Torsional levels of ethaneselenol

Let φ be the C–C–Se–H dihedral angle of ethaneselenol (SMILES CC[SeH]). In cm⁻¹, on 2π-periodic functions,

H = −F d²/dφ² + V, F = 8.74, V = 251 − 61 cos φ + 52 cos 2φ + 197 cos 3φ + cos 4φ + 2 cos 5φ + 3 cos 6φ.

V was fitted to MP2/def2-TZVPP energies along a relaxed scan (rms error under 0.5 cm⁻¹ before rounding), and F to the inverse reduced moment of inertia; the rounded numbers define H. Let E₀ < E₁ < … be the levels whose states are even in φ. Bound the ground level E₀ and the spacings above it, and find what they prove about the shape of ethaneselenol. All claims are about this model, not about experiment.

Bounds, including derived ones, the tabulated min U and any figure marked "at least", are rounded outwards (lower ones down, upper ones up). Percentages come from the printed numbers.

Between 0° and 180°, V peaks at 0° (445.0) and 125° (460.2). The well at 61° has V = 0.82 and V″ = 1781.8, so its harmonic quantum is √(2·8.74·1781.8) = 176.48 and its harmonic ground level 89.06. The well at 180° has V = 169.00 and V″ = 1430.0, so its harmonic quantum is √(2·8.74·1430.0) = 158.10 and its harmonic ground level 248.05.

For any S(φ), Barta's inequality with exp S gives E₀ ≥ min U, where U = V − 8.74(S″ + S′²). A cosine series S makes U a polynomial in cos φ, whose minimum is checked by Sturm's theorem.

S = 3.8 cos φ − 1.8 cos 2φ gives U ≈ 131.3 + 91.8 cos φ + 52.2 cos 2φ + 77.4 cos 3φ + 57.6 cos 4φ + 2.0 cos 5φ + 3.0 cos 6φ, with the minima 48.1 at 58° and 47.7 at 149°.

S = 1.507 cos φ − 0.775 cos 2φ − 0.748 cos 3φ gives a U with the minima 76.64 at 50°, 76.64 at 77° and 188 at 180°.

S = 3.154 cos φ − 1.893 cos 2φ − 0.3 cos 3φ − 0.1425 cos 4φ gives a U with the minima 78.87 at 49°, 78.89 at 74° and 78.85 at 174°.

cosines in S | best min U found | distance to the upper bound 84.956431, relative to the zero-point energy 84.1 | time
1 | 0.8 | 100% | 60 ms
2 | 47.7 | 44% | 90 ms
3 | 76.6 | 9.9% | 100 ms
4 | 78.8 | 7.3% | 200 ms
6 | 83.3 | 2.0% | 300 ms
8 | 84.33 | 0.74% | 400 ms
12 | 84.79 | 0.20% | 900 ms

Excited levels need another argument. Keep cos mφ for m ≤ M. Within the omitted waves H ≥ 8.74m², and only the first 6 of them couple back, so a finite matrix bounds every level from below. That floor passes E₁ only from m ≈ √(242.3/8.74) = 5.3. The upper ends are Ritz values, and the results after this table use M = 18.

M | E₀ | E₁ | time
4 | [70, 97] | [157, 247] | 7 ms
6 | [84.4, 85.9] | [228, 244] | 9 ms
8 | [84.88, 85.15] | [242.19, 242.47] | 8 ms
10 | [84.9554, 84.9607] | [242.274, 242.297] | 10 ms
12 | [84.956423, 84.956472] | [242.2795, 242.2812] | 10 ms
14 | [84.956430, 84.956434] | [242.279786, 242.279790] | 10 ms
16 | [84.956430, 84.956431] | [242.279786, 242.279788] | 10 ms
18 | [84.956430, 84.956431] | [242.279786, 242.279787] | 10 ms

In this table Barta's bound with 4 cosines is passed at M = 6. The lowest harmonic level, 89.06, is too high by at least 4.1.

With E₁ in [242.279786, 242.279787], the spacing E₁ − E₀ is 157.32 to 157.33. The same truncation works in the other sector, where the bounds are subtracted before rounding. Among sin mφ, the lowest level is 0.056239 to 0.056240 above E₀. E₀ is about 360.0 below the lowest peak, at 0°.

Which levels belong to the well at 180°? A Ritz vector's residual, over the certified distance to the neighbouring levels, bounds the error in any probability (Davis–Kahan), here by 0.002. The weights from 125° to 180°, with its symmetric images, are:

level | energy | weight
E₀ | [84.956430, 84.956431] | ≤ 0.001
E₁ | [242.279786, 242.279787] | [0.515, 0.519]

So E₁ is the first of these levels to lie mostly in that range, and it is below the well's rim, 460.2. That conformer of ethaneselenol is 157.32 to 157.33 cm⁻¹ above the ground level. Against the well at 61°, the minima alone would say 168.18, and the harmonic levels 158.99.

Gaps and ratios use the printed bounds unless stated. Intermediate decimals and uncertified values are each rounded from full precision.